# Decoupling the two spins with squares of Cholesky vectors: 8 electrons in 6 orbitals of [O=CHO···H···SH]⁻ with H1 1.01 Å from O2 and 2.03 Å from S

The reacting complex [O=CHO···H···SH]⁻, with H1 1.01 Å from O2 and 2.03 Å from S, in a straight line. It lies in the xy plane. Bond lengths in Å: C–O4 1.19. We keep 8 electrons in 6 localized RHF/cc-pVDZ orbitals, and freeze the other 34. Filled in the mean field: 1 = σ(H1–O2), 2 = pz(O2), 3 = πz(C–O4), 4 = p(S). Empty: 5 = πz*(C–O4), 6 = σ*(H1–O2). The exchange integrals (pq|pq) listed below are rounded up, to keep the repulsion positive.

H = Σ h_pq E_pq + ½ Σ (pq|rs) (E_pq E_rs − δ_qr E_ps), where E_pq = a†_p↑ a_q↑ + a†_p↓ a_q↓. It is defined by these rounded integrals, in units of 5 millihartree, with h_pq = h_qp and (pq|rs) = (qp|rs) = (rs|pq). Any others are zero.
h11 = −768, h22 = −641, h33 = −466, h44 = −341, h55 = −426, h66 = −477, h14 = 8, h16 = 65, h23 = −9, h25 = 52, h35 = −15, h46 = 58
(11|11) = 175, (11|22) = 127, (11|33) = 50, (11|44) = 48, (11|55) = 67, (11|66) = 135, (22|22) = 140, (22|33) = 55, (22|44) = 38, (22|55) = 77, (22|66) = 97, (33|33) = 123, (33|44) = 30, (33|55) = 101, (33|66) = 45, (44|44) = 88, (44|55) = 30, (44|66) = 60, (55|55) = 109, (55|66) = 56, (66|66) = 129
(12|12) = 12, (13|13) = 1, (14|14) = 2, (15|15) = 2, (16|16) = 32, (23|23) = 2, (24|24) = 1, (25|25) = 13, (26|26) = 4, (35|35) = 27, (46|46) = 8, (56|56) = 1
(11|14) = 2, (11|16) = −22, (11|23) = −1, (11|25) = −23, (11|35) = 8, (11|46) = −19, (22|14) = 3, (22|16) = −29, (22|25) = −23, (22|35) = 11, (22|46) = −13, (33|16) = −2, (33|23) = −3, (33|25) = 12, (33|35) = −21, (33|46) = −4, (44|14) = −1, (44|16) = 8, (44|25) = −2, (44|46) = 8, (55|14) = 1, (55|16) = −9, (55|23) = 2, (55|25) = 9, (55|35) = 4, (55|46) = −6, (66|14) = −3, (66|16) = 2, (66|23) = −1, (66|25) = −16, (66|35) = 5, (66|46) = −17
(12|13) = −1, (12|15) = −4, (12|24) = 1, (12|26) = −5, (12|56) = 2, (14|16) = −6, (14|25) = −1, (14|46) = 1, (15|26) = 2, (15|56) = −1, (16|23) = 1, (16|25) = 9, (16|35) = −3, (16|46) = −1, (23|25) = 2, (23|35) = 6, (24|26) = −1, (25|46) = 3, (26|56) = −1, (35|46) = −1

Proved bounds are rounded outwards, and the gaps between them come from the printed numbers. Means, estimates and other approximate numbers below are rounded one at a time, so a list of them can miss its exact total in the last digit, and one that shows as zero may just be small. The bounds and gains that are used to compare choices come from unrounded coefficients, so a proof with rounded ones can differ from them. Choices that are combined are tuned again together, so their gains do not simply add.

The aim is to bound the lowest energy E of 8 electrons from below. Every level has a state with four electrons of each spin. One spin then has 15 states, against 225 for both together. So the plan is to pay for the repulsion between opposite spins with squares, and to solve what is left for each spin exactly.

## A trial state

H is small enough to diagonalize numerically, so we use the ground state and its energy to choose a short trial state, allowing up to seven configurations and 26 determinants in all. For an upper bound, mix these configurations, where |22↑2↓0⟩ means a†_1↑ a†_1↓ a†_2↑ a†_2↓ a†_3↑ a†_4↑ a†_4↓ a†_5↓ acting on the vacuum, and so on:
φ1 = |222200⟩
φ2 = |220220⟩
φ3 = |022202⟩
φ4 = |↑↑22↓↓⟩ − 2|↑↓22↑↓⟩ + |↑↓22↓↑⟩ + |↓↑22↑↓⟩ − 2|↓↑22↓↑⟩ + |↓↓22↑↑⟩
φ5 = |202220⟩
φ6 = |22↑2↓0⟩ − |22↓2↑0⟩
φ7 = |2↑2↑↓↓⟩ − |2↑2↓↓↑⟩ − |2↓2↑↑↓⟩ + |2↓2↓↑↑⟩
The determinant |222200⟩ has the energy −2·768 − 2·641 − 2·466 − 2·341 + 175 + 140 + 123 + 88 + 4·127 + 4·50 + 4·48 + 4·55 + 4·38 + 4·30 − 2·12 − 2·1 − 2·2 − 2·2 − 2·1 = −2550. By the Slater–Condon rules, the lower triangle of ⟨φi|H + 2550|φj⟩ is
φ1: 0
φ2: 27, 198
φ3: 32, 0, 450
φ4: 54, 0, 42, 4200
φ5: 13, 2, 0, 42, 283
φ6: 0, 50, 0, −6, −4, 222
φ7: −12, 0, 0, 66, −12, 0, 832
Take ψ = 100 φ1 − 14 φ2 − 7 φ3 − φ4 − 4 φ5 + 3 φ6 + φ7. Then ⟨ψ|H + 2550|ψ⟩ = −74540 and ⟨ψ|ψ⟩ = 10295, so E ≤ −2550 − 74540/10295 ≤ −2557.24.

## The repulsion between the spins

For one spin, let δn1 be the occupation of orbital 1 less its value in φ1, let T12 = a†_1 a_2 + a†_2 a_1, and so on, and let X_pq be δn_p for p = q and T_pq for p < q. Then
H = −1222 + H↑ + H↓ + C, with C = Σ (pq|rs) X_pq↑ X_rs↓.
Here H↑ has all the terms that act only on up electrons, along with the mean field of the down electrons in φ1, and likewise H↓. Eliminate δn6, since the δn add up to zero, and factorize C by Cholesky's method, each time taking the largest remaining diagonal element among the T that excite φ1. With the vectors rounded, and their weights lowered to keep the rest positive,
C = 31.8 L1↑ L1↓ + 26.4 L2↑ L2↓ + 10.4 L3↑ L3↓ + 6.8 L4↑ L4↓ + 3.9 L5↑ L5↓ + L6↑ L6↓ + C′
L1 = T16 − 0.75 δn1 − 0.97 δn2 − 0.13 δn3 + 0.19 δn4 − 0.34 δn5 − 0.19 T14 + 0.03 T23 + 0.28 T25 − 0.09 T35 − 0.03 T46
L2 = T35 + 0.03 δn1 + 0.12 δn2 − 0.99 δn3 − 0.17 δn4 − 0.07 δn5 − 0.02 T14 − 0.01 T16 + 0.23 T23 + 0.03 T25 − 0.04 T46
L3 = T25 − 0.03 δn1 + 0.15 δn2 + 2.86 δn3 + 1.19 δn4 + 2.68 δn5 + 0.07 T14 + 0.01 T16 + 0.15 T23 + 0.31 T46
L4 = T46 − 0.37 δn1 + 0.39 δn2 + 0.38 δn3 + 3.05 δn4 + 0.28 δn5 + 0.08 T14 − 0.01 T16 − 0.03 T23 + 0.01 T25
L5 = T26 − 1.25 T12 + 0.5 T15 − 0.25 T24 − 0.25 T56
L6 = T15 − 1.52 T12 + 0.48 T24 + 0.05 T26 − 0.5 T56
Exact elimination shows that the matrix of C′ is positive too, so C′ is a sum of more such terms.

## The plain squares

The square (L↑ + L↓)² shows that L↑ L↓ ≥ −½ L↑² − ½ L↓². Using this for every term cancels the repulsion within each spin too, and leaves each spin the one-electron operator
F = −707 − 80 δn1 − 7 δn2 − 26.5 δn3 + 17.5 δn4 + 48 δn5 + 110 δn6 + 15.5 T14 − 12.5 T16 − 15 T23 − 13.5 T25 − 11.5 T35 + 10 T46
Its lowest eigenvalue, rounded down and checked in exact arithmetic, gives Onsager's bound, E ≥ −1222 − 2·712.65 = −2647.3, which is about 90.06 below the upper bound. In φ1, each T_ia from a filled to an empty orbital has ⟨T_ia²⟩ = 1, so these squares have the mean Σ (ia|ia) = 2 + 32 + 13 + 4 + 27 + 8 = 86.

## Squares that nearly vanish

Let A be the anti-Hermitian partner of L, with a†_i a_a − a†_a a_i in place of each such T_ia, and no other terms. Then L + A annihilates φ1. For any w > 0 and any y,
w |L↑ + y A↑ + L↓/4w|² = ½ L↑ L↓ + w |L↑ + y A↑|² + L↓²/16w,
where |B|² = B†B, and the same square with the spins exchanged pays for the other half. The plain square has w = ¼ and y = 0. With y near 1, a larger w lowers φ1 less, but lowers the state that L excites more. Suppose that L has the weight K, and that the state excited by its first T lies Δ above φ1 in F. If nothing else mattered, the best values would be w = √(Δ² + K²)/4K and y = Δ/√(Δ² + K²), and would raise the bound by K + Δ − √(Δ² + K²).

That estimate takes each vector alone, and ignores all other states and terms. The last column is what each really adds to those above it, with every w and y tuned (computed, not proved).

| vector | K | Δ | estimated w | estimated gain | computed gain |
| --- | --- | --- | --- | --- | --- |
| L1 | 31.8 | 190 | 1.5 | 29.16 | 29.15 |
| L2 | 26.4 | 74.5 | 0.7 | 21.86 | 16.76 |
| L3 | 10.4 | 55 | 1.3 | 9.43 | 14.54 |
| L4 | 6.8 | 92.5 | 3.4 | 6.55 | 7.49 |
| L5 | 3.9 | 117 | 7.5 | 3.84 | 3.90 |
| L6 | 1 | 128 | 32.0 | 1.00 | 0.86 |

Treat L1, L2, L3, L4, L5 and L6, and keep the plain squares for the rest. Each spin is then left with the matrix F − Σ K (w |L + y A|² + L²/16w − ½ L²). Rounding can spoil the best w and y, so for a proof we tune them three times, with different safety margins, and keep the best rounded set.
Tuning gives (w, y) = (0.62, 0.95) for L1, (w, y) = (0.46, 0.9) for L2, (w, y) = (0.34, 1.02) for L3, (w, y) = (0.53, 1.11) for L4, (w, y) = (0.71, 1.11) for L5 and (w, y) = (0.58, 1.21) for L6. With one spin's occupations written in a row, the lowest diagonal elements of its matrix are then about
111100: −675.2, 111010: −673.0, 110110: −652.8, 101110: −659.6, 111001: −625.0, 101101: −599.8, 110011: −604.5, 101011: −615.4
Its lowest eigenvector has a weight of about 0.97 on the mean field, and its lowest eigenvalue is at least −676.49. So E ≥ −1222 − 2·676.49 = −2574.98.

The lower bound is at most 17.74 below the upper bound. Evaluating each nonnegative part in ψ shows where that slack lies.

| part | slack |
| --- | --- |
| the squares for L1 | 3.17 |
| the squares for L2 | 3.08 |
| the squares for L3 | 3.48 |
| the squares for L4 | 1.72 |
| the squares for L5 | 0.92 |
| the squares for L6 | 0.28 |
| the plain squares for the rest of C | 1.28 |
| each spin's matrix, above its lowest eigenvalue | 3.81 |

## Recentring

Each spin can now move away from the mean field without paying for the repulsion between the two spins' displacements. To make it pay, measure each X from a new centre x. Then
C = Σ (pq|rs) [(X↑ − x)_pq (X↓ − x)_rs + x_pq (X↑ + X↓ − x)_rs].
Treat the first term as before, with the same A, and give each spin its own linear term and half of the constant. The best centres are the means of the X in the lowest state, or mixture of states, that results.

In the present eigenvector, the largest means are about 0.23 for T25, 0.18 for T35 and −0.08 for T46. A numerical search leads to the centres −0.01 for δn1, −0.05 for δn2, −0.05 for δn3, −0.02 for δn4, 0.11 for δn5, 0.02 for δn6, −0.01 for T14, 0.1 for T23, 0.02 for T25, 0.01 for T35 and −0.05 for T46.
Tuning gives (w, y) = (0.73, 0.91) for L1, (w, y) = (0.53, 0.88) for L2, (w, y) = (0.4, 0.89) for L3, (w, y) = (0.69, 1.05) for L4, (w, y) = (1, 1.07) for L5 and (w, y) = (0.68, 1.03) for L6. With one spin's occupations written in a row, the lowest diagonal elements of its matrix are then about
111100: −674.4, 111010: −670.4, 110110: −655.6, 101110: −655.7, 111001: −634.2, 101101: −607.2, 110011: −618.4, 101011: −623.1
Its lowest eigenvector has a weight of about 0.99 on the mean field, and its lowest eigenvalue is at least −674.73. So E ≥ −1222 − 2·674.73 = −2571.46.

The lower bound is at most 14.22 below the upper bound. Evaluating each nonnegative part in ψ shows where that slack lies.

| part | slack |
| --- | --- |
| the squares for L1 | 2.65 |
| the squares for L2 | 2.29 |
| the squares for L3 | 3.38 |
| the squares for L4 | 1.54 |
| the squares for L5 | 0.66 |
| the squares for L6 | 0.21 |
| the plain squares for the rest of C | 1.37 |
| each spin's matrix, above its lowest eigenvalue | 2.14 |
| rounding of the total and of the rows above | −0.02 |

## Result

So −2571.46 ≤ E ≤ −2557.24 is proved for this Hamiltonian. The window is 14.22 wide (about 71 millihartree), against the 7.24 by which the upper bound lies below the mean-field determinant. Diagonalizing in floating point gives E ≈ −2557.85, which isn't part of the proof.